8 repelling beads joined by 12 springs into a prism over a 4-gon

Classical beads a to h move in three dimensions. Each of the springs ab, ad, af, bc, bg, cd, ch, de, ef, eh, fg, gh has the energy r²/2, and each of the 28 pairs of beads adds 1/r, r being their distance. Springs can cross. Enclose the lowest energy E₀.

Bounds are rounded outwards (lower ones down, upper ones up), the best c down, and energies in other dimensions up. Gaps come from the printed bounds.

For any w > 0, 1/r ≥ m(w) − wr²/2 with m = (3/2)w^(1/3), and equality at w = 1/r³. Giving each pair a weight w leaves Σ m(w) plus a quadratic form in the positions, with the matrix Ω = L − L(w), where L is the springs' graph Laplacian and L(w) that of the weights. So Ω ⪰ 0 proves E₀ ≥ Σ m(w).

Equal weights. The degrees are 3, 3, 3, 3, 3, 3, 3, 3, and det(λ − L) = λ(λ − 2)³(λ − 4)³(λ − 6). Its lowest nonzero root, 2, must cover the eigenvalue 8w of L(w), so w = 0.25 and E₀ ≥ 26.45.

Paths. There are 12, 12, 4 pairs at graph distances D = 1, 2, 3. Try w = c/D³. By Cauchy–Schwarz a pair's r² is at most D times the sum of r² along a shortest path, so it loads each spring there by c/D², shared equally among such paths. The loads, divided by c, are
ab ad af bc bg cd ch de ef eh fg gh: 1 + 2/4 + 1/9 = 1.6111
Loads up to 1 keep Ω ⪰ 0, so c ≈ 0.6207. The unrounded c gives m ≈ 1.2795, 0.6398, 0.4265 and E₀ ≥ 24.73. Testing Ω directly allows c = 0.7769, for 26.65.

Free weights. E is convex in the Gram matrix of the beads, so its minimum in 7 dimensions is easy to find, and its unrounded distances give the best w, here rounded down.
pairs | D | r | w | m
ab ad af bc bg cd ch de ef eh fg gh | 1 | 1.238 | 0.526 | 1.21084
ac ae ag bd bf bh ce cg df dh eg fh | 2 | 1.751 | 0.186 | 0.85624
ah be cf dg | 3 | 2.145 | 0.101 | 0.69855
Ω has the diagonal 0.763, 0.763, 0.763, 0.763, 0.763, 0.763, 0.763, 0.763, and exact elimination finds only the positive pivots 0.763, 0.469, 0.443, 0.004, 0.403, 0.004, 0.004. So E₀ ≥ 27.5991. Weights of 14 digits (<0.01 s) give 27.608366, and with the best of 150 descents in 3D,
27.608366 ≤ E₀ ≤ 27.608367.

Relative to the upper bound, the gap is 4.2% with equal weights, 10% with paths, 3.5% with the best c and under 0.0001% with free weights. The relaxed optimum spans 3 dimensions (numerically), with Σx² = 3.07, 3.07, 3.07 along its principal axes. The best energies found in 1D (37.6430) and in 2D (29.5455) obey the same bound.